A moment bootstrap for the spinless t–V model on a two-dimensional net with four-rings, 10-rings and four sites per cell at n = 1/2

Spinless fermions move on an infinite two-dimensional lattice with sites A, B, C and D in each cell. Each cell's bonds, with the far end's cell offset in brackets, are of four types:
  α: A–B, B–C
  β: B–D
  γ: B–D(1,0), D–B(1,0)
  δ: A–C(1,1)
Coordination numbers are 2 for A and C, 5 for B, and 3 for D.

  H = Σ_bonds [−t T_ij + V q_i q_j],

with T_ij = c†_i c_j + h.c. and q_i = n_i − ½. Here t = 1 and V = 2. There are n = 1/2 fermions per site, or 2 per cell, and e is the ground-state energy per site. Which families of operators raise the lower bound on e most?

Bounds on e are rounded outwards (lower ones down, upper ones up), and a tiny safety margin can shift even round values. Gaps and percentages come from the rounded bounds.

For any operators O_a, the matrix ⟨O_a† O_b⟩ is positive semidefinite. The expectation values (moments) of a ground state averaged over the symmetries of H, particle–hole included, obey this. So the least energy of all symmetric moments that do, and that have the given density, is a lower bound, which a sum of squares certifies. Sites are named by position, so B10 is site B of cell (1,0). The equations of motion
  [c(A00), H] = −[c(B00) + c(C11)] + 2 [q(B00) + q(C11)] c(A00),
  [c(B10), H] = −[c(D00) + c(A10) + c(C10) + c(D10) + c(D20)] + 2 [q(D00) + q(A10) + q(C10) + q(D10) + q(D20)] c(B10),
  [c(D10), H] = −[c(B00) + c(B10) + c(B20)] + 2 [q(B00) + q(B10) + q(B20)] c(D10)
suggest which O to try.

Positive density matrices on single bonds, kept throughout, give e ≥ −2.2501. At that optimum the amplitudes g = ⟨c†_i c_j⟩ around site B have Σg² = 5 × 0.500² ≈ 1.250, above Pauli's limit ⟨n⟩(1 − ⟨n⟩) = 0.500 × 0.500 ≈ 0.250. Operators are taken from windows: those of radius 0 to 3, counted in bonds, around the sites B00 D00 B10 D10 B20 D20 B30 D30 hold 8, 20, 36 and 56 sites. Taking as O every c_i and c†_i in the largest window gives −1.4754. With windows of radius 0, 1, 2 and 3 this bound is −1.8784, −1.5335, −1.4942 and −1.4754.

Upper bounds come from trial states. Uncorrelated sites, filled at random, have energy 0. A Hartree–Fock state in a doubled cell (densities that differ by up to 0.86 on equivalent sites) gives e ≤ −1.0479. Separate strips holding 11/12 of the bonds, in matrix-product states of bond dimension 50, give e ≤ −0.9377. A gap is the distance from a lower bound to −1.0479, relative to the energy 1.0479 gained over the uncorrelated sites.

Each round now tries every remaining family and keeps the best. One-site operators fill the window of radius 3, and the others that of radius 2, which has 42 bonds. Here a pair i, j is a bond; l is two bonds from i. Adjoints are included. The 6-site ρ is the density matrix of the sites A00 B00 D00 B10 D10 C11. A ground state also has ⟨[H, O]⟩ = 0, which is tried for number-conserving O of low degree whose equation needs no new moments. Trials above a size limit were skipped. Each entry is the rise of the rounded lower bound, in percent of the distance 0.4275 from −1.4754 to the upper bound, and 0 stands for anything under 0.05.
family | new moments at first | round 1 | round 2 | round 3
{n_i, c†_i c_j} | 319 | 63.9 | 5.5 | kept
c_i c_j | 103 | 0 | 0 | 0
q_i c_j | 345 | 86.4 | kept | kept
q_i q_j | 102 | 0 | 0 | 0
c†_i c_l | 544 | 0 | 0 | not tried
c_i c_l | 281 | 0 | 0 | 0
6-site ρ | 232 | 53.0 | 3.7 | 0.2
⟨[H, O]⟩ = 0 | 0 | no equations | 0.3 | 0
Most of what {n_i, c†_i c_j} offered in round 1 is also supplied by q_i c_j. Most of what 6-site ρ offered in round 1 is also supplied by q_i c_j.

In the ladder each row adds to those above it. The last columns are some uncertified means at one optimum. Sums and limits use their unrounded values.
added | moments | largest matrix | seconds for this solve alone | lower bound | gap | T_ij on α | q_i q_j on α | T_ij on β | T_ij on γ | q_i q_j on γ | Σg² | Pauli's limit
bonds only | 8 | 2 | <0.1 | −2.2501 | 115% | 1.000 | −0.250 | 1.000 | 1.000 | −0.250 | 1.250 | 0.250
c_i | 57 | 56 | <0.1 | −1.4754 | 41% | 0.411 | −0.250 | 0.331 | 0.459 | −0.250 | 0.217 | 0.250
q_i c_j | 402 | 140 | 0.3 | −1.1059 | 5.5% | 0.292 | −0.159 | 0.304 | 0.356 | −0.171 | 0.129 | 0.250
{n_i, c†_i c_j} | 705 | 141 | 0.9 | −1.0823 | 3.3% | 0.306 | −0.140 | 0.288 | 0.320 | −0.174 | 0.119 | 0.250
6-site ρ | 884 | 141 | 1 | −1.0813 | 3.2% | 0.304 | −0.141 | 0.287 | 0.321 | −0.174 | 0.118 | 0.250
all the others at once | 2234 | 335 | 13 | −1.0791 | 3.0% | 0.297 | −0.142 | 0.273 | 0.327 | −0.175 | 0.116 | 0.250

From the bound −1.0813 after round 3, leaving out c_i costs 0.0525; q_i c_j costs 0.0525; {n_i, c†_i c_j} costs 0.0088; 6-site ρ costs 0.0010.

The gap 0.0312 of the best bound splits among the terms of H by the difference of their uncertified means:
term | coefficient per site | mean in the bound | in the best trial state | part of the gap
T_ij on α bonds | −0.5 | 0.2966 | 0.2835 | 0.007
q_i q_j on α bonds | 1 | −0.1421 | −0.1434 | −0.001
T_ij on β bonds | −0.25 | 0.2732 | 0.2597 | 0.003
q_i q_j on β bonds | 0.5 | −0.1685 | −0.1804 | −0.006
T_ij on γ bonds | −0.5 | 0.3272 | 0.2806 | 0.023
q_i q_j on γ bonds | 1 | −0.1747 | −0.1832 | −0.009
T_ij on δ bonds | −0.25 | 0.7449 | 0.6889 | 0.014
q_i q_j on δ bonds | 0.5 | −0.2231 | −0.2240 | −0.0005

Result: −1.0791 ≤ e ≤ −1.0479, a gap of 3.0%.